Raising a lower bound a few operators at a time: 5 electrons in 4 orbitals of the radical [SiH2]=C[S] with its H4–Si–C–S dihedral at 70°

The radical CH₃SSi (SMILES [SiH2]=C[S]), turned about its Si–C bond so that the dihedral H4–Si–C–S is 70° (from 0°). Bond lengths in Å: Si–C 1.80. We keep 5 electrons in 4 atom-centred combinations of ROHF/def2-SVP orbitals of the doublet, and freeze the other 34. They are 1 = sp(Si→C), 2 = sp(C→Si), 3 = p(S), 4 = p(Si).

Let a_p and b_p remove an up and a down electron from orbital p, and E_pq = a_p†a_q + b_p†b_q. Then H = Σ h_pq E_pq + ½ Σ (pq|rs) (E_pq E_rs − δ_qr E_ps) is defined by these rounded integrals, with h_pq = h_qp and (pq|rs) = (qp|rs) = (rs|pq). Any others are set to zero. That can drop small repulsion integrals, apart from their mean field, which we add to h. With that and the rounding, this H is only a model of the active space. Energies are in millihartree.
h11 = −1414, h22 = −1910, h33 = −1486, h44 = −1249, h12 = −413, h13 = 3, h14 = 24, h23 = 46, h24 = 14, h34 = −24
(11|11) = 460, (11|22) = 406, (11|33) = 190, (11|44) = 346, (22|22) = 772, (22|33) = 253, (22|44) = 285, (33|33) = 473, (33|44) = 179, (44|44) = 340
(12|12) = 20, (14|14) = 35, (23|23) = 3, (24|24) = 4, (34|34) = 2
(11|12) = 37, (11|13) = 4, (11|23) = 7, (22|12) = 27, (22|13) = 4, (22|14) = −2, (22|23) = 14, (22|24) = −3, (22|34) = 3, (33|12) = 5, (33|14) = −13, (33|23) = −6, (33|24) = −4, (44|12) = 10, (44|23) = 3
(12|23) = 2, (14|24) = 4

E₀ is the lowest energy of this finite-basis H for N↑ = 3 up and N↓ = 2 down electrons. Write u_p = a_p†a_p and d_p = b_p†b_p for the occupations. ⟨H⟩ is linear in the moments, the expectation values of normal-ordered products, which make up the reduced density matrices (RDMs). As H is real, we can take the state to be real, so that a product and its adjoint have the same moment. Minimizing ⟨H⟩ over all values of the moments that meet a chosen set of necessary conditions is a semidefinite program, and gives a lower bound (the variational 2-RDM method, or bootstrap).

The N-representability conditions that we impose are:
- Sum rules: ⟨(N↑ − 3)X⟩ = ⟨(N↓ − 2)X⟩ = 0, where X is 1, a_p†a_q or b_p†b_q.
- Box bounds: a product of occupations has a moment between 0 and 1, and any other moment is within ±0.5.
- ⟨A†A⟩ ≥ 0 for each single operator A that is a product of one or two creators or annihilators.
- The square O†O has ⟨O†O⟩ ≥ 0 for every real combination O of the operators in a chosen basis, so that their moment matrix ⟨A†B⟩ is positive semidefinite. It has a block for each way of changing N↑ and N↓: a†a (with b†b and 1), a†b, b†a, aa, ba, bb, a†a†, a†b†, b†b†, a, b, a† and b†. Complete blocks give the P (pair), Q (hole pair) and G (particle–hole) conditions.

This H is small enough to diagonalize, so we do that first. To make a trial state, we take the main kets of the exact lowest state, and optimize and round their amplitudes. This trial state, which we don't normalize, gives an upper bound. In its kets, pq creates the singlet pair a_p†b_q† + a_q†b_p†, pp creates a_p†b_p†, and a lone p creates a_p†.
ψ = 500|22 33 4⟩ + 426|12 33 4⟩ + 258|11 33 4⟩ − 43|22 44 3⟩ + 38|13 22 4⟩ − 33|12 44 3⟩ − 24|11 23 4⟩ + 21|14 33 2⟩ − 19|11 44 3⟩ + 9|22 33 1⟩ − 7|11 33 2⟩ − 5|33 44 2⟩ + 3|14 22 3⟩ − 2|22 44 1⟩ + |11 22 4⟩ + |11 44 2⟩ − |33 44 1⟩
Its energy is U ≈ −5469.329, and its correlation energy, counted from the determinant of its most occupied natural orbitals, is 7.3. The orbitals hold 0.73, 1.28, 1.99 and 1.01 electrons, each rounded separately. By the gap we mean U minus the lower bound, and by a gain or loss a rise or fall of the lower bound. We also solve with complete blocks beforehand, and use that bound and E₀ to judge our progress and decide when to stop.

We start with the operators that come nearest to annihilating ψ, those whose ⟨A†A⟩ in ψ is under 0.5 times its average over all states with this number and spin:
Block a†a: a3†a1, a3†a2, a3†a4, a4†a1, a4†a2, a4†a3, b1†b4, b2†b4, b3†b1, b3†b2, b3†b4, d4
Block a†b: all but a1†b1, a1†b2, a1†b3, a2†b1, a2†b2 and a2†b3
Block b†a: b2†a1, b3†a1, b3†a2, b3†a3, b3†a4
Block aa: a2a1
Block ba: b1a1, b4a1, b4a2, b4a3, b4a4
Block bb: all but b3b1 and b3b2
Block a†b†: all but a1†b1†, a1†b2†, a1†b4†, a2†b1†, a2†b2† and a2†b4†
Block b†b†: all but b1†b4† and b2†b4†
Block b: b4
Block a†: a3†, a4†
Block b†: b3†
The bound is then −5892.

At each step we look for single operators or small groups that would rule out the current minimizer, and shortlist them, mainly by cheap estimates that use ψ. We try each candidate by solving again, and keep the one that raises the bound most per operator. Those that we show or work through are picked afterwards: the winner, and a sample that favours large gains and violations. Choices are made before rounding, and ties or very near ties are broken arbitrarily. Gains, losses and computed bounds follow from the rounded gaps, so a very small gain or loss shows as zero. Moments, matrix entries, weights and other diagnostics are each rounded from unrounded values, so they can disagree in the last digits, or show as zero when small. Numbers are computed in floating point unless they are called proved. Proved bounds are rounded outwards, and the windows between them come from the printed numbers, as do percentages. By the minimizer we mean the optimal moments, taken near their analytic centre if they aren't unique.

The dual solution is a certificate: it writes ⟨H⟩ as the bound plus nonnegative terms, such as weighted squares. A term's slack is its value in ψ, so the slacks add up to the gap and show where the bound, or ψ, falls short. In a tight certificate, an operator's square can therefore have a large weight only if the operator nearly annihilates ψ. A certificate's split into squares isn't unique, so squares that we quote in different places can come from different splits.

Step 1. The gap is 423. We try 50 candidates, and show 8.
Slack in each block or other part of the certificate, leaving out any that rounds to zero: box bounds 353, single operators 67, a†b 1, ba 2.
(a) The minimizer has ⟨b2†b3⟩ = −0.5 (−0.03 in ψ; coefficient 92 in ⟨H⟩, counting every term with this moment), ⟨b2†b4⟩ = −0.5 (0.00 in ψ; coefficient 28 in ⟨H⟩), ⟨b3†b4⟩ = 0.5 (0.08 in ψ; coefficient −48 in ⟨H⟩), ⟨d2⟩ = 1, ⟨d3⟩ = 1 and ⟨d4⟩ = 0. For O = b2† − b3† − 0.6 b4†,
⟨O†O⟩ = [1 − ⟨d2⟩] + [1 − ⟨d3⟩] + 0.36[1 − ⟨d4⟩] + 2⟨b2†b3⟩ + 1.2⟨b2†b4⟩ − 1.2⟨b3†b4⟩ = 0.00 + 0.00 + 0.36 − 1.00 − 0.60 − 0.60 = −1.84, against 0.56 in ψ.
Adding b2† and b4† would constrain ⟨b2†b3⟩, ⟨b3†b4⟩ and ⟨b2†b4⟩, whose box-bound terms have slack 24 + 5 + 1 = 30. They gain 83, and separately they gain 64 and 16.
(b) For O = b2† − b3†,
⟨O†O⟩ = [1 − ⟨d2⟩] + [1 − ⟨d3⟩] + 2⟨b2†b3⟩ = 0.00 + 0.00 − 1.00 = −1.00, against 0.30 in ψ.
Adding b2† would constrain ⟨b2†b3⟩, whose box-bound term has slack 24. It gains 64.
(c) The minimizer has ⟨d3a1†a3⟩ = −0.5 (0.04 in ψ; coefficient 0 in ⟨H⟩), ⟨d3a2†a3⟩ = −0.5 (−0.03 in ψ; coefficient −12 in ⟨H⟩), ⟨u1⟩ = 0 (0.38 in ψ), ⟨u2⟩ = 1, ⟨u1u3⟩ = 0, ⟨u2u3⟩ = 1, ⟨a1†a2⟩ = 0.5 and ⟨u3a1†a2⟩ = 0.5. For O = a3†a1 + a3†a2 + 0.7 d3,
⟨O†O⟩ = [⟨u1⟩ − ⟨u1u3⟩] + [⟨u2⟩ − ⟨u2u3⟩] + 0.49⟨d3⟩ + 2[⟨a1†a2⟩ − ⟨u3a1†a2⟩] + 1.4⟨d3a1†a3⟩ + 1.4⟨d3a2†a3⟩ = 0.00 + 0.00 + 0.49 + 0.00 − 0.70 − 0.70 = −0.91, against 0.50 in ψ.
Adding d3 would constrain ⟨b2†b3⟩, ⟨d3a2†a3⟩, ⟨b3†b4⟩, ⟨b1†b3⟩ and 5 more, whose box-bound terms have slack 24 + 12 + 5 + 3 + 6 = 50. It gains 143.
Gains from other candidates: u3 → 141; u4 → 113; d1, b1†b2 and d3 → 197; b2†a4 → 64; a2†b4† → 71.
We keep d3, which counts the down electrons in p(S). The new certificate has d3 in the square of b3†b2 + 0.89 a3†a2 + 0.43 d3 − 0.28 b3†b4 + …, with weight 147, and its cross terms with d3 supply −36 of the coefficient −48 of ⟨b3†b4⟩ in ⟨H⟩.

Step 2. The gap is 279.5. We try 50 candidates.
The off-diagonal moments that lower the minimizer's energy most, relative to ψ, are ⟨a1†b4†b1a4⟩ = −0.5 (−0.01 in ψ; coefficient 70 in ⟨H⟩), ⟨a1†b2†b1a2⟩ = −0.5 (0.26 in ψ; coefficient 40 in ⟨H⟩), ⟨a1†b1†b2a2⟩ = −0.5 (0.19 in ψ; coefficient 40 in ⟨H⟩) and ⟨b1†b2⟩ = 0.5 (0.470 in ψ; coefficient −826 in ⟨H⟩).
As a check, we then solve for each operator not yet in block a†a, with these gains: the constant → 0.2; u1 → 6.7; a1†a2 → 1.1; a1†a3 → 0.0; a1†a4 → 10.5; a2†a1 → 19.8; u2 → 7.3; a2†a3 → 3.1; a2†a4 → 8.3; u3 → 0.2; u4 → 0.1; d1 → 18.4; b1†b2 → 2.0; b1†b3 → 0.5; b2†b1 → 27.3; d2 → 17.9; b2†b3 → 5.8; b4†b1 → 38.5; b4†b2 → 8.8; b4†b3 → 0.0.
And for each not yet in block b†a: b1†a1 → 0.0; b1†a2 → 7.8; b1†a3 → 0.0; b1†a4 → 0.0; b2†a2 → 9.2; b2†a3 → 11.1; b2†a4 → 10.0; b4†a1 → 5.8; b4†a2 → 0.8; b4†a3 → 0.0; b4†a4 → 2.9.
And for each not yet in block ba: b2a1 → 2.8; b3a1 → 2.8; b1a2 → 0.4; b2a2 → 14.8; b3a2 → 0.6; b1a3 → 0.0; b2a3 → 0.0; b3a3 → 0.0; b1a4 → 34.3; b2a4 → 4.1; b3a4 → 0.0.
The best of these is also the best of our candidates. We keep b4†b1, which moves an electron from sp(Si→C) to p(Si).

Step 3. The gap is 241.0. We try 50 candidates, and show 10.
Terms with most slack, taking at most one from each block: the square of a2†b2† with weight 440 has 44; 40(0.5 + ⟨a1†b2†b1a2⟩) has 30.
(a) The minimizer has ⟨u2b2†b4⟩ = 0.5 (0.00 in ψ; coefficient −6 in ⟨H⟩), ⟨u2d2⟩ = 0.84 (0.38 in ψ), ⟨d2⟩ = 0.85, ⟨d4⟩ = 0.16, ⟨u2d4⟩ = 0.16 and ⟨b2†b4⟩ = −0.01. For O = a2†b2 + a2†b4,
⟨O†O⟩ = [⟨d2⟩ − ⟨u2d2⟩] + [⟨d4⟩ − ⟨u2d4⟩] + 2[⟨b2†b4⟩ − ⟨u2b2†b4⟩] = 0.01 + 0.00 − 1.02 = −1.01, against 0.28 in ψ.
Adding a2†b2 would constrain ⟨d2a2†a3⟩, ⟨a2†b4†b2a4⟩, ⟨a2†b1†b2a3⟩ and ⟨u2b2†b4⟩, whose box-bound terms have slack 7 + 4 + 2 + 2 = 15. It gains 18.7.
(b) The minimizer has ⟨a2†b4†b2a4⟩ = −0.5 (0.01 in ψ; coefficient 8 in ⟨H⟩) and ⟨a1†b4†b2a4⟩ = −0.5 (−0.02 in ψ; coefficient 8 in ⟨H⟩). For A = a4†a1, B = a4†a2 and C = b4†b2,
⟨A†A⟩ = ⟨u1⟩ − ⟨u1u4⟩ = 0.15
⟨A†B⟩ = ⟨a1†a2⟩ − ⟨u4a1†a2⟩ = 0, ⟨B†B⟩ = ⟨u2⟩ − ⟨u2u4⟩ = 0.15
⟨A†C⟩ = ⟨a1†b4†b2a4⟩ = −0.5, ⟨B†C⟩ = ⟨a2†b4†b2a4⟩ = −0.5, ⟨C†C⟩ = ⟨d2⟩ − ⟨d2d4⟩ = 0.69
So O = A + B + C has ⟨O†O⟩ = −1.0, against 0.65 in ψ.
Adding b4†b2 would constrain ⟨b1†b2⟩, ⟨a2†b4†b2a4⟩ and ⟨a1†b4†b2a4⟩, whose box-bound terms have slack 16 + 4 + 4 = 24. It gains 22.3.
Gains from other candidates: u4 → 0.8; b2†b1 → 20.7; d2 → 16.0; b2a2 → 14.6; a1†b1† → 0.8; a1†b1†, a1†b2† and a2†b1† → 62.5; a2†b2† → 15.5; b1† and b2† → 15.6.
We keep b4†b2, which moves an electron from sp(C→Si) to p(Si). The operator b4†b2 − 1.4 b4†b1 takes an electron from the antibonding combination of sp(C→Si) and sp(Si→C), φ2 − 1.4φ1 (where φ_p is orbital p), which holds only 0.007 down electrons. So its square averages to only 0.021 in ψ, against 0.65 for b4†b2 alone. The new certificate has b4†b2 in the square of b4†b1 − 0.81 b4†b2 − 0.04 a4†a1 − 0.04 a4†a2 + …, with weight 116, and its cross terms with b4†b2 supply −189 of the coefficient −826 of ⟨b1†b2⟩ in ⟨H⟩.

In tables, O combines the new operators, and perhaps some already in the basis, so that its square has a negative average at the minimizer.

Step 4. The gap is 218.7. We try 51 candidates, and show 9.
The minimizer has ⟨a2†b2†b3a3⟩ = −0.5 (0.00 in ψ; coefficient 6 in ⟨H⟩), ⟨u2⟩ = 1.00 (0.63 in ψ), ⟨u3⟩ = 1.00, ⟨d2⟩ = 0.70, ⟨d3⟩ = 0.80, ⟨u2d2⟩ = 0.70 and ⟨u3d3⟩ = 0.80. For O = a2†b2† + a3†b3†,
⟨O†O⟩ = [1 − ⟨u2⟩ − ⟨d2⟩ + ⟨u2d2⟩] + [1 − ⟨u3⟩ − ⟨d3⟩ + ⟨u3d3⟩] + 2⟨a2†b2†b3a3⟩ = 0.00 + 0.00 − 1.00 = −1.00, against 0.10 in ψ.
Adding a2†b2† would constrain ⟨d2a2†a3⟩, ⟨a2†b2†b3a3⟩ and ⟨a2†b2†b1a3⟩, whose box-bound terms have slack 7 + 3 + 2 = 12. It gains 15.7.
Other candidates:
add | O | ⟨O†O⟩ | in ψ | gain
b2†b1 | a3†a2 + 0.7 b2†b1 | −0.55 | 0.15 | 15.0
d2 | a3†a2 + 0.8 d2 − 0.7 a4†a1 | −0.83 | 0.37 | 15.8
a2†b1 | a2†b1 − a3†b2 | −1.0 | 0.07 | 12.4
a2†b2 | a2†b2 + a2†b4 | −1.0 | 0.28 | 15.2
b4†a4 | b2†a1 − 0.7 b3†a2 − 0.4 b4†a4 | −0.066 | 0.23 | 0.0
b3b1, b3b2 | b2b1 + b3b1 − 0.6 b3b2 | −0.87 | 0.008 | 17.9
a1†b1†, a1†b2†, a2†b1† | a2†b1† + 0.9 a1†b2† + 0.7 a1†b1† | −1.9 | 0.29 | 57.6
a1†, a2† | a2† + 0.5 a1† | −0.29 | 0.051 | 31.5
We keep a1†b1†, a1†b2† and a2†b1†. The operator a1†b1† + 1.3 a2†b1† puts an electron into the bonding combination of sp(Si→C) and sp(C→Si), φ1 + 1.3φ2, which already holds 1.00 up electrons. So its square averages to only 0.0043 in ψ, against 0.38 for a1†b1† alone. The new certificate has a1†b1† in the square of a1†b2† + a2†b1† − 0.98 a1†b3† + 0.46 a1†b1† + …, with weight 22, and its cross terms with a1†b1† supply 20 of the coefficient 74 of ⟨d1a1†a2⟩ in ⟨H⟩.

Step 5. The gap is 161.1. We try 50 candidates, and show 12.
Slack by part: box bounds 70, single operators 47, a†a 25, a†b 1, b†a 1, a†b† 17.
(a) The minimizer has ⟨a1†b4†b2a4⟩ = −0.28 (−0.02 in ψ; coefficient 8 in ⟨H⟩), ⟨u1d4⟩ = 0.06 and ⟨u4d2⟩ = 0.53. For O = b4a1 + 0.5 b2a4,
⟨O†O⟩ = ⟨u1d4⟩ + 0.25⟨u4d2⟩ + ⟨a1†b4†b2a4⟩ = 0.060 + 0.133 − 0.280 = −0.087, against 0.15 in ψ.
Adding b2a4 gains 0.9.
(b) The minimizer has ⟨a2†b2†b3a3⟩ = −0.5 (0.00 in ψ; coefficient 6 in ⟨H⟩). For A = a2†b2† and B = a3†b3†,
⟨A†A⟩ = 1 − ⟨u2⟩ − ⟨d2⟩ + ⟨u2d2⟩ = 0
⟨A†B⟩ = ⟨a2†b2†b3a3⟩ = −0.5, ⟨B†B⟩ = 1 − ⟨u3⟩ − ⟨d3⟩ + ⟨u3d3⟩ = 0.00
So O = A + B has ⟨O†O⟩ = −1.0, against 0.10 in ψ.
Adding a2†b2† would constrain ⟨a1†b1†b2a2⟩, ⟨b1†b2⟩, ⟨a1†a2⟩, ⟨a2†b2†b3a3⟩ and ⟨a2†b2†b1a3⟩, whose box-bound terms have slack 28 + 13 + 5 + 3 + 2 = 51. It gains 112.3.
(c) The minimizer has ⟨d1a1†a2⟩ = 0.49 (0.16 in ψ; coefficient 74 in ⟨H⟩), ⟨u1d1⟩ = 0.03 and ⟨u2d1⟩ = 0.42. For O = b1a1 − 0.7 b1a2,
⟨O†O⟩ = ⟨u1d1⟩ + 0.49⟨u2d1⟩ − 1.4⟨d1a1†a2⟩ = 0.03 + 0.21 − 0.69 = −0.45, against 0.002 in ψ.
Adding b1a2 gains 5.4.
Gains from other candidates: u1 → 8.6; a1†a2 → 2.1; a2†a3 → 4.5; a2†a4 → 0.8; a2†b3 → 9.7; b1†a2 → 9.7; b3a2 → 0.9; b3b2 → 1.0; b2†b4† → 1.6.
We keep a2†b2†, which puts a pair into sp(C→Si).

Step 6. The gap is 48.8. We try 49 candidates, and show 8.
Terms with most slack: the square of a2†b2† + 0.3 a1†b2† − 0.14 a2†b1† − 0.1 a1†b1† + … with weight 438 has 13; the square of b4†b1 − 0.97 b4†b2 − 0.45 a4†a1 + 0.42 a3†a2 + … with weight 120 has 9.
Off the diagonal, the energy is lowered most by ⟨a1†a2⟩ = 0.5 (0.478 in ψ; coefficient −826 in ⟨H⟩), ⟨b2†b3⟩ = −0.15 (−0.03 in ψ; coefficient 92 in ⟨H⟩) and ⟨b1†b2⟩ = 0.481 (0.470 in ψ; coefficient −826 in ⟨H⟩).
The minimizer has ⟨d1b2†b3⟩ = −0.173 (−0.03 in ψ; coefficient 14 in ⟨H⟩), ⟨d1d2⟩ = 0.059 and ⟨d1d3⟩ = 0.33. For O = b2b1 + 0.5 b3b1,
⟨O†O⟩ = ⟨d1d2⟩ + 0.25⟨d1d3⟩ + ⟨d1b2†b3⟩ = 0.059 + 0.083 − 0.173 = −0.031, against 0.058 in ψ.
Adding b3b1 gains 0.3.
Other candidates:
add | O | ⟨O†O⟩ | in ψ | gain
u1 | b3†b4 − 0.9 u1 | −0.68 | 0.26 | 6.1
u2 | u2 − 0.9 b2†b4 + 0.9 b3†b4 − 0.7 d3 | −1.3 | 0.24 | 5.9
a1†b2, a2†b2, a2†b3 | a2†b4 + 0.8 a2†b2 − 0.6 a2†b3 + 0.3 a1†b2 | −1.3 | 0.16 | 46.1
b4†a1 | b3†a1 + 0.9 b4†a1 | −0.76 | 0.25 | 5.6
b1a4 | b4a1 + 0.9 b4a2 + 0.3 b1a4 | −0.031 | 0.041 | 1.1
a2†b4† | a2†b3† + 0.9 a2†b4† | −0.79 | 0.25 | 6.8
a1†, a2† | a2† + 0.6 a1† | −0.14 | 0.024 | 27.3
We keep a1†b2, a2†b2 and a2†b3. The operator a1†b2 + 1.3 a2†b2 puts an electron into the bonding combination of sp(Si→C) and sp(C→Si), φ1 + 1.3φ2, which already holds 1.00 up electrons. So its square averages to only 0.0043 in ψ, against 0.38 for a1†b2 alone. The new certificate has a1†b2 in the square of a2†b2 + 0.88 a1†b2 + 0.24 a3†b1 − 0.08 a4†b4 + …, with weight 410.

If a square averages to −v at the minimizer, forcing it up to zero should raise the bound by about kv²/2, where k is its stiffness. A new operator often gains more than that, since it allows other squares too. One extra solve gives the stiffness of every square: 1/k = gᵀ(∇²Φ)⁻¹g, where g is the gradient of that average with respect to the independent moments, and Φ = −μ Σ log det is the interior-point solver's barrier, summed over the blocks and scalar inequalities, at the central path's point with μ = gap/200. These estimates can be a poor guide, so we leave them out at steps where box bounds account for much of the gap.

Step 7. The gap is 2.688. We try 44 candidates, and show 13.
(a) The minimizer has ⟨u1b1†b4⟩ = −0.019 (0.001 in ψ; coefficient 0 in ⟨H⟩) and ⟨b2†b4⟩ = −0.009 (0.002 in ψ; coefficient 28 in ⟨H⟩). For A = a1†b1, B = a1†b2 and C = a1†b4,
⟨A†A⟩ = ⟨d1⟩ − ⟨u1d1⟩ = 0.252
⟨A†B⟩ = ⟨b1†b2⟩ − ⟨u1b1†b2⟩ = 0.310, ⟨B†B⟩ = ⟨d2⟩ − ⟨u1d2⟩ = 0.367
⟨A†C⟩ = ⟨b1†b4⟩ − ⟨u1b1†b4⟩ = 0.013, ⟨B†C⟩ = ⟨b2†b4⟩ − ⟨u1b2†b4⟩ = −0.007, ⟨C†C⟩ = ⟨d4⟩ − ⟨u1d4⟩ = 0.018
So O = A − 0.8B − 0.6C has ⟨O†O⟩ = −0.025, against 0.0002 in ψ.
Adding a1†b1 would give the enlarged matrix the lowest eigenvalue −0.017, whose eigenvector's square has stiffness 2.5, which suggests a gain of less than 0.001. It gains 1.771.
(b) The minimizer has ⟨b1†b3⟩ = 0.075 (0.041 in ψ; coefficient 6 in ⟨H⟩), ⟨b1†b2⟩ = 0.4736 (0.4702 in ψ; coefficient −826 in ⟨H⟩), ⟨b2†b3⟩ = −0.057 (−0.031 in ψ; coefficient 92 in ⟨H⟩), ⟨d1⟩ = 0.349, ⟨d2⟩ = 0.645 and ⟨d3⟩ = 0.98. For O = b1 − 0.7 b2 − 0.1 b3,
⟨O†O⟩ = ⟨d1⟩ + 0.49⟨d2⟩ + 0.01⟨d3⟩ − 1.4⟨b1†b2⟩ − 0.2⟨b1†b3⟩ + 0.14⟨b2†b3⟩ = 0.3490 + 0.3161 + 0.0098 − 0.6630 − 0.0150 − 0.0080 = −0.0111, against 0.0083 in ψ.
Adding b1, b2 and b3 would give eigenvalue −0.010 and stiffness 16000, so we expect 0.80. They gain 1.023, though none of them helps alone.
(c) The minimizer has ⟨d2d3⟩ = 0.631 (0.645 in ψ), ⟨d1d3⟩ = 0.338 (0.345 in ψ) and ⟨d3b1†b2⟩ = 0.471 (0.467 in ψ; coefficient 10 in ⟨H⟩). For O = b3b1 − 0.7 b3b2,
⟨O†O⟩ = ⟨d1d3⟩ + 0.49⟨d2d3⟩ − 1.4⟨d3b1†b2⟩ = 0.3380 + 0.3092 − 0.6594 = −0.0122, against 0.0069 in ψ.
Adding b3b1 and b3b2 would give eigenvalue −0.011 and stiffness 6900, so we expect 0.42. They gain 1.155, and separately they gain 0.053 and 0.025.
Gains from other candidates: the constant → 0.614; u1 → 0.064; u2 → 0.092; u4 → 0.596; d1 → 0.044; b4†b3 → 1.144; a2†b1 → 1.233; b1a2 → 0.032; b2a2 → 0.062; a1†b4† → 0.040.
We keep a1†b1, which flips the spin in sp(Si→C). To see why a1†b1 and a2†b2 go together, note that a1†b1|12 33 4⟩ = −a2†b2|12 33 4⟩ and a1†b1|14 33 2⟩ = a2†b2|12 33 4⟩. In ψ, |12 33 4⟩ and |14 33 2⟩ have amplitudes 426 and 21, so they cancel in a1†b1 + 0.95 a2†b2. Its square averages to 0.0026 in ψ, against 0.25 for a1†b1 alone. The new certificate has a1†b1 in the square of a1†b1 + 0.71 a2†b2 + 0.39 a4†b4 − 0.23 a1†b2 + …, with weight 139, and its cross terms with a1†b1 supply 65 of the coefficient 74 of ⟨u1b1†b2⟩ in ⟨H⟩.

Step 8. The gap is 0.917. We try 36 candidates, and show 7.
(a) The minimizer has ⟨d1⟩ = 0.344 (0.349 in ψ), ⟨u2d1⟩ = 0.254 (0.249 in ψ), ⟨d2⟩ = 0.651, ⟨u2d2⟩ = 0.377, ⟨b1†b2⟩ = 0.472 and ⟨u2b1†b2⟩ = 0.306. For O = a2†b1 − 0.6 a2†b2,
⟨O†O⟩ = [⟨d1⟩ − ⟨u2d1⟩] + 0.36[⟨d2⟩ − ⟨u2d2⟩] − 1.2[⟨b1†b2⟩ − ⟨u2b1†b2⟩] = 0.0900 + 0.0986 − 0.1992 = −0.0106, against 0.0012 in ψ.
Adding a2†b1 would give eigenvalue −0.017 and stiffness 31, so we expect 0.004. It gains 0.777.
(b) The minimizer has ⟨b2†b3⟩ = −0.042 (−0.031 in ψ; coefficient 92 in ⟨H⟩) and ⟨u2d3⟩ = 0.617 (0.621 in ψ). For A = a2†b3†, B = a1†b3†, C = a2†b2† and D = a2†b4†,
⟨A†A⟩ = 1 − ⟨u2⟩ − ⟨d3⟩ + ⟨u2d3⟩ = 0.0024
⟨A†B⟩ = −⟨a1†a2⟩ + ⟨d3a1†a2⟩ = −0.0045, ⟨B†B⟩ = 1 − ⟨u1⟩ − ⟨d3⟩ + ⟨u1d3⟩ = 0.010
⟨A†C⟩ = −⟨b2†b3⟩ + ⟨u2b2†b3⟩ = 0.0097, ⟨B†C⟩ = ⟨a1†b3†b2a2⟩ = −0.019, ⟨C†C⟩ = 1 − ⟨u2⟩ − ⟨d2⟩ + ⟨u2d2⟩ = 0.099
⟨A†D⟩ = −⟨b3†b4⟩ + ⟨u2b3†b4⟩ = −0.0366, ⟨B†D⟩ = ⟨a1†b3†b4a2⟩ = 0.045, ⟨C†D⟩ = −⟨b2†b4⟩ + ⟨u2b2†b4⟩ = 0.011, ⟨D†D⟩ = 1 − ⟨u2⟩ − ⟨d4⟩ + ⟨u2d4⟩ = 0.362
So O = A − 0.5B − 0.2C + 0.2D has ⟨O†O⟩ = −0.0044, against 0.0020 in ψ.
Adding a2†b4† would give eigenvalue −0.0057 and stiffness 5300, so we expect 0.086. It gains 0.170.
Gains from other candidates: the constant → 0.267; u1 → 0.051; a1†b3 → 0.152; b1†b4† and b2†b4† → 0.309; b1, b2 and b3 → 0.222.
We keep a2†b1, which moves an electron from sp(Si→C) to sp(C→Si) and flips its spin. The operator a2†b1 + 0.8 a1†b1 puts an electron into the bonding combination of sp(C→Si) and sp(Si→C), φ2 + 0.8φ1, which already holds 1.00 up electrons. So its square averages to only 0.0066 in ψ, against 0.10 for a2†b1 alone. The new certificate has a2†b1 in the square of a2†b1 + 0.45 a1†b1 − 0.14 a3†b1 − 0.04 a2†b2 + …, with weight 500, and its cross terms with a2†b1 supply 41 of the coefficient 54 of ⟨u2b1†b2⟩ in ⟨H⟩.

With 12 operators added, the bound is −5469.469 and the gap is 0.140. We stop here, because little is left to gain in this way.

To judge what completing one block would gain, we can add up kv²/2 over the negative eigenvectors that it would have at the last minimizer:
block | lowest eigenvalue | Σ kv²/2 | gain
a†a | −0.025 | 0.003 | 0.133
a†b | −0.019 | <0.001 | 0.051
b†a | −0.019 | <0.001 | 0.014
aa | 0.0005 | 0 | 0.000
ba | −0.019 | <0.001 | 0.026
bb | −0.0018 | 0.13 | 0.083
a†a† | −0.0011 | <0.001 | 0.022
a†b† | −0.019 | 0.001 | 0.040
b†b† | −0.0018 | 0.13 | 0.083
Completing every block, which gives all of P, Q and G, would leave a gap of 0.007. Adding the T1 and T2 conditions as well, ⟨O†O + OO†⟩ ≥ 0 for every cubic O, would leave 0.007.

To see which of the first 7 choices still matter, we take each out of the final basis in turn:
operators | gain when added | loss if removed now
d3 | 143 | 0.897
b4†b1 | 38.5 | 0.586
b4†b2 | 22.3 | 0.042
a1†b1†, a1†b2†, a2†b1† | 57.6 | 107.6
a2†b2† | 112.3 | 32.1
a1†b2, a2†b2, a2†b3 | 46.1 | 12.16
a1†b1 | 1.771 | 1.315

Call an orbital full if it holds over 1.5 electrons in ψ, empty if under 0.5, and otherwise half-full. This is what the bound loses when a whole class of operators is taken out of the basis, leaving aside the constant and any linear operators:
takes electrons from | puts them into | operators | loss
half-full | full | 12 | 39.4
half-full | half-full | 17 | 173.6
full | half-full | 3 | 10.26
full | full | 3 | 0.944
half-full, half-full | – | 8 | 0.000
full, half-full | – | 2 | 0.000
– | half-full, half-full | 8 | 108.7
– | full, half-full | 9 | 19.08
– | full, full | 1 | 0.008

A cheaper search takes the candidate with the highest score per operator at each step, without trying the others. Let −v be the lowest eigenvalue that the candidate's block would have at the minimizer, and s the average in ψ of that eigenvector's square. From the same start, each score picks up to 12 operators, and stops sooner if it finds no candidate that fits. These are its picks, and the gap after each:
By the violation v: a2†b4† → 352; d1 → 270.7; a2†b2† → 262.7; a1†b4† → 177.9; a1†b2† → 172.2; a2†b1† → 154.2; a1†b1† → 47.2; b1†b2 → 7.99; b3b2 → 5.39; b3b1 → 4.93; a1†b1 and a1†b2 → 3.11.
By the relative violation v/(v + s): a2†b2† → 415; a2†b2 → 339; a1†b2 → 323; a1†b2† → 235.4; a1†b1 → 166.4; b2a1 → 100.0; a2†b1† → 77.0; a1†b1† → 28.35; a2†b1 → 24.24; b3b1 → 19.86; b3a2 → 19.72; b3a1 → 3.37.
By their product v²/(v + s): a2†b4† → 352; a2†b2† → 334; a1†b4† → 250.1; d1 → 177.9; b1†b2 → 143.9; a1†b1†, a1†b2† and a2†b1† → 7.99; b3b2 → 5.39; b3b1 → 4.93; a1†b1 and a1†b2 → 3.11.
The search above left 0.140 after 12 operators.

The sum-of-squares certificate for the conditions that we chose, rounded to rational numbers and verified in exact arithmetic, proves E₀ ≥ −5469.469. These are some of its main squares:
weight | operator | slack
612 | a2†b2† + 0.54 a2†b1† + 0.22 a1†b2† + 0.12 a1†b1† + … | 0.001
500 | a2†b1 + 0.45 a1†b1 − 0.14 a3†b1 + 0.11 a1†b2 + … | 0.001
360 | a1†b1† + 0.62 a1†b2† + 0.59 a2†b1† − 0.07 a3†b4† + … | 0.005
264 | a1†b1 − 0.55 a1†b2 + 0.29 a2†b2 + 0.17 a3†b2 + … | 0.012
187 | a2†b2 + 0.85 a1†b2 + 0.26 a4†b3 + 0.19 a4†b1 + … | 0.009
108 | a1†b2† − 0.93 a2†b1† + 0.54 a3†b4† − 0.39 a1†b3† + … | 0.001
The operator a2†b2† + 0.7 a2†b1† puts an electron into the bonding combination of sp(C→Si) and sp(Si→C), φ2 + 0.7φ1, which already holds 0.99 down electrons. So its square averages to only 0.0024 in ψ, against 0.10 for a2†b2† alone.

With the trial state, we have proved −5469.469 ≤ E₀ ≤ −5469.328, a window of 0.141, or 1.9% of ψ's correlation energy. Our earlier diagonalization gave E₀ ≈ −5469.336, so the lower bound is off by 0.133 and the upper by 0.008.